Delsarte–Yudin bounds for 71 pure states on ℂP³ with the long-range repulsion −r

N = 71 pure states of a system with 4 levels act as classical particles. Unit vectors x and y have the distance r = √(1 − |⟨x,y⟩|²). The energy E sums −r over all 2485 pairs, and E₀ is its minimum.

Bounds are rounded outwards (lower ones down, upper ones up). Gaps come from the printed bounds, and shares of the gap are rounded so that they add up.

With t = |⟨x,y⟩|², a pair has f(t) = −(1 − t)^(1/2). The zonal polynomials of ℂP³ are P₁ = (4t − 1)/3, P₂ = (15t² − 10t + 1)/6, P₃ = (56t³ − 63t² + 18t − 1)/10, P₄ = (210t⁴ − 336t³ + 168t² − 28t + 1)/15, … By the addition theorem, each structure factor S_k = 1 + (2/71) Σ_pairs P_k(t) is a sum of squares. For h = Σ c_k P_k,
E = 2520.5 c₀ − 35.5 h(1) + Σ_pairs (f − h) + 35.5 Σ_(k≥1) c_k S_k,
so E₀ ≥ 2520.5 c₀ − 35.5 h(1) if h ≤ f and c₁, c₂, … ≥ 0.

Where should h touch f? The uniform moments are ⟨t^j⟩ = 1/4, 1/10, 1/20, 1/35, … If S₁ to S_m vanished, a particle's 70 partners would have Σ t^j = 71⟨t^j⟩ − 1 = 67/4, 61/10, 51/20, 36/35, … up to j = m. Rule m, the Gauss or Radau quadrature for these sums, puts w partners at each root t of a polynomial. As f's derivatives are nonnegative, its Hermite interpolant there is an h ≤ f. Each has c_k ≥ 0, and proves E₀ ≥ 35.5 Σ w f. The last column is the rule's own 1 + Σ w P_(m+1)(t), which no real configuration can make negative. All entries are calculated from the unrounded t and w.
m | polynomial | t (w) | f(t) | lower bound | S_(m+1)
1 | 280t − 67 | 0.239 (70) | −0.8722 | −2167.4 | −5.2
2 | t(335t − 122) | 0 (24.01), 0.364 (45.99) | −1.000, −0.7974 | −2154.18 | −1.8
3 | 825t² − 430t + 31 | 0.086 (39.28), 0.435 (30.72) | −0.9558, −0.7518 | −2152.741 | 1.0
At m = 4, the rule has a root outside (0, 1). Rule 3 has S₅ = 2.3, S₆ = −0.039, S₇ = 1.1, S₈ = 1.3, S₉ = 0.86.

For an explicit h of degree 3, round the nodes to 0.1, 0.1, 0.45, 0.45 (doubled where h is tangent). Calculated unrounded and shown to 6 decimals, f's divided differences are
order 0: −0.948683, −0.948683, −0.74162, −0.74162
order 1: 0.527046, 0.59161, 0.6742
order 2: 0.184467, 0.235971
order 3: 0.147155
h = −0.948683 + 0.527046(t − 0.1) + 0.184467(t − 0.1)² + 0.147155(t − 0.1)²(t − 0.45)
= −1.000205 + 0.504868t + 0.088817t² + 0.147155t³
= −0.857749 + 0.470359 P₁ + 0.101746 P₂ + 0.026278 P₃.
Here f − h = (t − 0.1)²(t − 0.45)² f⁽⁴⁾(ξ)/24 ≥ 0, h(1) = −0.259366 and E₀ ≥ −2152.75.

Rule 3 violates S₆ ≥ 0. Linear programs go further, with h ≤ f proved in interval arithmetic.
degree | k > 3 held at S_k ≈ 0 | nearest shells t (w) with w ≥ 0.01, uncertified | lower bound | next S_k ≤ −0.002 (k ≤ 16) | seconds
6 | 6 | 0 (0.47), 0.088 (38.91), 0.435 (30.61) | −2152.739 | – | 0.05

The best of 652 numerical descents has, numerically, 71 inequivalent sites, with t from 7×10⁻⁵ to 0.578. Its verified energy gives −2152.739 ≤ E₀ ≤ −2152.608. Random positions average −2130.00, so the correlation energy (the amount that the upper bound saves) is 22.61. Relative to the correlation energy, the gap is 65% at degree 1, 7.0% at 2, 0.59% at 3 and 0.58% at 6.

Of the remaining gap of 0.131, Σ (f − h) supplies 61.9% (all shares are uncertified, and from unrounded values). Here the trial's pairs are assigned to the relaxed optimum's nearest shell in t:
r | partners, relaxed | partners, trial | share of gap
0.752 | 30.6 | 29.75 | 47.1%
0.955 | 38.9 | 31.1 | 13.7%
1.000 | 0.47 | 9.15 | 1.1%
The S_k supply 38.1%. Forbidding P_k at degree 6 adds the last column to the relative gap. A 0 means zero within the solvers' tolerance.
k | c_k | relaxed S_k | trial S_k | share of gap | loss
1 | 0.470 | 0 | 9.5×10⁻⁷ | under 0.1% | 1100%
2 | 0.100 | 0 | 0.00020 | 0.5% | 61%
3 | 0.0242 | 0 | 0.0087 | 5.8% | 5.7%
4 | 0 | 1.0 | 1.4 | 0% | 0
5 | 0 | 2.3 | 1.5 | 0% | 0
6 | 0.00170 | 0 | 0.68 | 31.8% | 0.010%

No slack term can exceed the gap, so a ground state has every r ≥ 0.15 (by interval bounds on the last f − h; the trial's least is 0.650) and S₁ ≤ 0.131/(35.5c₁) ≤ 0.0079.